A ladder of bounds on the lowest ¹Σ⁺, ³Σ⁺ and ³Π levels of HeH₃³⁺ (line, R = 1 bohr)

Two electrons move in the continuum around fixed nuclei: He, H(1), H(2) and H(3) lie on a line in that order, with spacing R, where R = 1. In atomic units Ĥ = h₁ + h₂ + 1/r₁₂, with h = −∇²/2 − 2/r_He − 1/r_H(1) − 1/r_H(2) − 1/r_H(3). Energies omit the nuclear repulsion, 2·1/1 + 2/1 + 1/2 + 2/2 + 2/3 ≈ 6.167. The point group is C∞v, of whose rotations about the z axis only multiples of 45° are used to sort the states. In each of the sectors ¹Σ⁺ (totally symmetric), ³Σ⁺ and ³Π (transforming like x), the levels are E₀ ≤ E₁ ≤ …, with each multiplet counted once. Enclose E₀.

Bounds are rounded outwards (lower ones and ρ down, upper ones up). Percentage gaps come from the printed numbers.

The simplest bound unites the centres. With the hydrogen-like g_A = −∇²/2 − 5/r_A, h = (2/5)g_He + (1/5)g_H(1) + (1/5)g_H(2) + (1/5)g_H(3), so dropping the repulsion and filling each g's shells gives at least −25 for singlets (1s²) and −15.625 for triplets (1s 2s). The states of h below −0.551 are counted by the eigenvalues above 1 of its Birman–Schwinger kernel. Expanding that in 2024 Sturmians, with a bound on the rest, shows that eigenvalue number 32 is at most 0.977, so there are only 31: 11×σ + 6×π + 3×δ + φ. Gaussian orbitals |i⟩ approximate those, and 3×π + 5×σ + δ more allow for correlation. Bounds on their residuals prove h ≥ Σ eᵢ|i⟩⟨i| − 0.551(1 − P), where P projects on all 44. These are the main ones used below, with their radius about the centre of charge, their mean inverse distance from each kind of centre (which shows where they sit) and their e:

orbital | √⟨r²⟩ | ⟨1/r_He⟩ | ⟨1/r_H(1)⟩ | ⟨1/r_H(2)⟩ | ⟨1/r_H(3)⟩ | e
1σ | 1.19 | 1.76 | 1.31 | 0.69 | 0.41 | −4.017
2σ | 1.37 | 0.87 | 0.91 | 1.31 | 0.87 | −3.050
3σ | 1.86 | 0.72 | 0.90 | 0.78 | 1.00 | −2.064
1π | 1.79 | 0.64 | 0.72 | 0.60 | 0.44 | −1.926
4σ | 2.5 | 0.60 | 0.54 | 0.44 | 0.36 | −1.534
2π | 2.4 | 0.50 | 0.49 | 0.52 | 0.49 | −1.355
5σ | 2.9 | 0.46 | 0.47 | 0.60 | 0.46 | −1.316
3π | 3.7 | 0.35 | 0.39 | 0.35 | 0.29 | −1.011

¹Σ⁺ has 16·17/2 (σ⊗σ) + 9·10/2 (π⊗π) + 4·5/2 (δ⊗δ) + 1·2/2 (φ⊗φ) = 192 configurations. ³Σ⁺ has 16·15/2 (σ⊗σ) + 9·8/2 (π⊗π) + 4·3/2 (δ⊗δ) = 162 configurations. ³Π has 16·9 (σ⊗π) + 9·4 (π⊗δ) + 4·1 (δ⊗φ) = 184 configurations. Without repulsion a configuration has its bare energy, the sum of its e. A state with an electron outside P is only known to lie above −4.017 − 0.551 = −4.568, a ceiling on every bound from these orbitals. Bazley's projection restores part of the repulsion: by Cauchy–Schwarz, 1/r₁₂ is at least the operator that is (Q r₁₂ Q)⁻¹ on a set Q of configurations and 0 elsewhere, so that replacement lowers every level.

Alone in Q, a configuration is lifted by 1/⟨r₁₂⟩, which is less than its true ⟨1/r₁₂⟩, while the others stay at their bare energies. The lowest few are:

sector | configuration | bare | ⟨r₁₂⟩ | bare + 1/⟨r₁₂⟩ | ⟨1/r₁₂⟩
¹Σ⁺ | (1σ)² | −4.017 − 4.017 = −8.034 | 1.156 | −7.17 | 1.17
¹Σ⁺ | 1σ 2σ | −4.017 − 3.050 = −7.067 | 1.585 | −6.44 | 0.914
¹Σ⁺ | (2σ)² | −3.050 − 3.050 = −6.100 | 1.649 | −5.49 | 0.860
¹Σ⁺ | 1σ 3σ | −4.017 − 2.064 = −6.081 | 2.101 | −5.61 | 0.758
³Σ⁺ | 1σ 2σ | −4.017 − 3.050 = −7.067 | 2.031 | −6.57 | 0.567
³Σ⁺ | 1σ 3σ | −4.017 − 2.064 = −6.081 | 2.235 | −5.63 | 0.555
³Σ⁺ | 1σ 4σ | −4.017 − 1.534 = −5.551 | 2.423 | −5.14 | 0.477
³Σ⁺ | 1σ 5σ | −4.017 − 1.316 = −5.333 | 2.927 | −4.99 | 0.424
³Π | 1σ 1π | −4.017 − 1.926 = −5.943 | 2.001 | −5.44 | 0.586
³Π | 1σ 2π | −4.017 − 1.355 = −5.372 | 2.592 | −4.99 | 0.464
³Π | 1σ 3π | −4.017 − 1.011 = −5.028 | 3.546 | −4.75 | 0.347
³Π | 2σ 1π | −3.050 − 1.926 = −4.976 | 2.179 | −4.52 | 0.535

With Q made of all configurations of the lowest orbitals (19 s in all), each sector's first two levels are bounded as follows:

orbitals | size of Q in ¹Σ⁺ | E₀ ≥ | E₁ ≥ | size of Q in ³Σ⁺ | E₀ ≥ | E₁ ≥ | size of Q in ³Π | E₀ ≥ | E₁ ≥
1 | 1 | −7.169 | −7.067 | 0 | −7.067 | −6.081 | 0 | −5.943 | −5.372
2 | 3 | −7.152 | −6.379 | 1 | −6.575 | −6.081 | 0 | −5.943 | −5.372
3 | 6 | −7.141 | −6.356 | 3 | −6.553 | −5.609 | 0 | −5.943 | −5.372
5 | 7 | −7.135 | −6.356 | 3 | −6.553 | −5.609 | 3 | −5.442 | −5.372
8 | 13 | −7.120 | −6.346 | 7 | −6.550 | −5.606 | 8 | −5.432 | −5.028
13 | 22 | −7.115 | −6.340 | 13 | −6.546 | −5.598 | 18 | −5.422 | −4.971
18 | 47 | −7.109 | −6.333 | 34 | −6.543 | −5.584 | 36 | −5.421 | −4.967
31 | 94 | −7.105 | −6.329 | 73 | −6.541 | −5.580 | 87 | −5.417 | −4.959
37 | 134 | −7.081 | −6.309 | 109 | −6.536 | −5.572 | 131 | −5.413 | −4.949
44 | 192 | −7.057 | −6.287 | 162 | −6.531 | −5.558 | 184 | −5.402 | −4.947

For a normalized ψ of K symmetrized correlated Gaussians, λ = ⟨Ĥ⟩ is an upper bound and r = (Ĥ − λ)ψ is the residual. If λ < ρ ≤ E₁, then (Ĥ − E₀)(Ĥ − ρ) ≥ 0, which gives Temple's E₀ ≥ λ − ‖r‖²/(ρ − λ). Even with half its kinetic energy, h is certified to stay above −6.5. So with T the electrons' kinetic energy and any s > 0, Ĥ + c ≥ (T + s)/2 for c = 13 + s/2. Dividing the product by Ĥ + c discounts the residual's short wavelengths, and gives the weighted bound E₀ ≥ λ − μ(ρ + c)/(ρ − λ) for a certified μ ≥ 2⟨r|(T + s)⁻¹|r⟩. Both norms are rounded up far enough to cover the rounding of λ.

¹Σ⁺ has ρ = −6.287, s = 2 and c = 14:

K | λ | ‖r‖² | μ | Temple's bound | weighted bound | seconds
4 | −6.892 | 5.85 | 0.221 | −16.57 | −9.710 | 0.06
8 | −6.969 | 4.26 | 0.0904 | −13.22 | −7.992 | 0.1
16 | −6.999 | 2.96 | 0.0285 | −11.16 | −7.308 | 0.3
32 | −7.0090 | 1.45 | 0.00665 | −9.02 | −7.0801 | 0.6
64 | −7.01130 | 0.662 | 0.000876 | −7.926 | −7.02063 | 1.7
128 | −7.011593 | 0.251 | 8.38×10⁻⁵ | −7.358 | −7.012486 | 5.8
256 | −7.0116210 | 0.0965 | 8.02×10⁻⁶ | −7.145 | −7.0117064 | 24

In the last row ρ − λ = 0.7246210, so the weighted bound subtracts 8.02×10⁻⁶·7.713/0.7246210 ≤ 0.0000854.

³Σ⁺ has ρ = −5.558, s = 2 and c = 14:

K | λ | ‖r‖² | μ | Temple's bound | weighted bound | seconds
4 | −6.396 | 5.91 | 0.234 | −13.45 | −8.754 | 0.05
8 | −6.480 | 4.12 | 0.0804 | −10.95 | −7.217 | 0.1
16 | −6.510 | 2.15 | 0.0225 | −8.77 | −6.710 | 0.2
32 | −6.5187 | 1.42 | 0.00558 | −8.00 | −6.5678 | 0.5
64 | −6.52067 | 0.596 | 0.000808 | −7.140 | −6.52776 | 1.5
128 | −6.520963 | 0.255 | 7.64×10⁻⁵ | −6.786 | −6.521633 | 5.7
256 | −6.5209888 | 0.0860 | 7.93×10⁻⁶ | −6.6103 | −6.5210584 | 23

In the last row ρ − λ = 0.9629888, so the weighted bound subtracts 7.93×10⁻⁶·8.442/0.9629888 ≤ 0.0000696.

³Π has ρ = −4.947, s = 5 and c = 15.5 (its Gaussians also reach ³Φ, which Bazley's bound puts above −4.568):

K | λ | ‖r‖² | μ | Temple's bound | weighted bound | seconds
4 | −5.308 | 3.66 | 0.0991 | −15.5 | −8.205 | 0.08
8 | −5.367 | 2.18 | 0.0350 | −10.56 | −6.247 | 0.2
16 | −5.385 | 1.38 | 0.0107 | −8.54 | −5.643 | 0.4
32 | −5.3906 | 0.789 | 0.00285 | −7.17 | −5.4584 | 1.1
64 | −5.3917 | 0.470 | 0.000590 | −6.45 | −5.4058 | 3.7
128 | −5.39201 | 0.182 | 0.000110 | −5.801 | −5.39462 | 12
256 | −5.392052 | 0.0881 | 2.56×10⁻⁵ | −5.591 | −5.392660 | 42

In the last row ρ − λ = 0.445052, so the weighted bound subtracts 2.56×10⁻⁵·10.553/0.445052 ≤ 0.000608.

Here are the lower bounds together. In brackets is each one's gap to the best upper bound, relative to the ionization energy (the ion's ground energy, from a separate trial function, less this level's upper bound: −4.014 + 7.011 = 2.997 for ¹Σ⁺, −4.014 + 6.520 = 2.506 for ³Σ⁺, −4.014 + 5.392 = 1.378 for ³Π).

method | ¹Σ⁺ | ³Σ⁺ | ³Π
united centres | −25 (600%) | −15.625 (363%) | −15.625 (743%)
bare | −8.034 (34%) | −7.067 (22%) | −5.943 (40%)
Bazley, one configuration | −7.169 (5.3%) | −6.575 (2.2%) | −5.444 (3.8%)
Bazley, 44 orbitals | −7.057 (1.5%) | −6.531 (0.40%) | −5.402 (0.72%)
Temple | −7.145 (4.5%) | −6.6103 (3.6%) | −5.591 (14%)
weighted | −7.0117064 (0.0028%) | −6.5210584 (0.0028%) | −5.392660 (0.044%)
E₀ ∈ | [−7.0117064, −7.0116210] | [−6.5210584, −6.5209888] | [−5.392660, −5.392052]

³Σ⁺ − ¹Σ⁺ is in [0.4905626, 0.4907176], and the first row whose bound on ³Σ⁺ proves that order is "Bazley, one configuration". ³Π − ¹Σ⁺ is in [1.6189610, 1.6196544], and the first row whose bound on ³Π proves that order is "bare". Adding at least 6.166 for the centres puts ¹Σ⁺ above −0.846, at least 2.001 above separated ground-state He + H⁺ + H⁺ + H⁺ (at most −(2 − 5/16)² ≤ −2.847, by a screened 1s² trial function). Adding at least 6.166 for the centres puts ³Σ⁺ above −0.356, at least 2.144 above separated ground-state He⁺ + H + H⁺ + H⁺ (−2 − 1/2 = −2.5). The lowest triplet is ³Σ⁺, as the same methods give ³Π ≥ −5.392660, ³Δ ≥ −4.777 and at least −4.568 in every other sector. The last trial functions have these means, which are not bounds (Σ runs over the electrons, and equivalent centres are averaged):

state | kinetic energy | r₁₂ | 1/r₁₂ | Σ1/r_He | Σ1/r_H(1) | Σ1/r_H(2) | Σ1/r_H(3)
¹Σ⁺ | 3.121 | 1.50 | 0.871 | 2.953 | 2.514 | 1.624 | 0.960
³Σ⁺ | 3.511 | 2.21 | 0.515 | 2.560 | 2.073 | 1.983 | 1.370
³Π | 2.732 | 2.30 | 0.508 | 2.287 | 1.914 | 1.278 | 0.866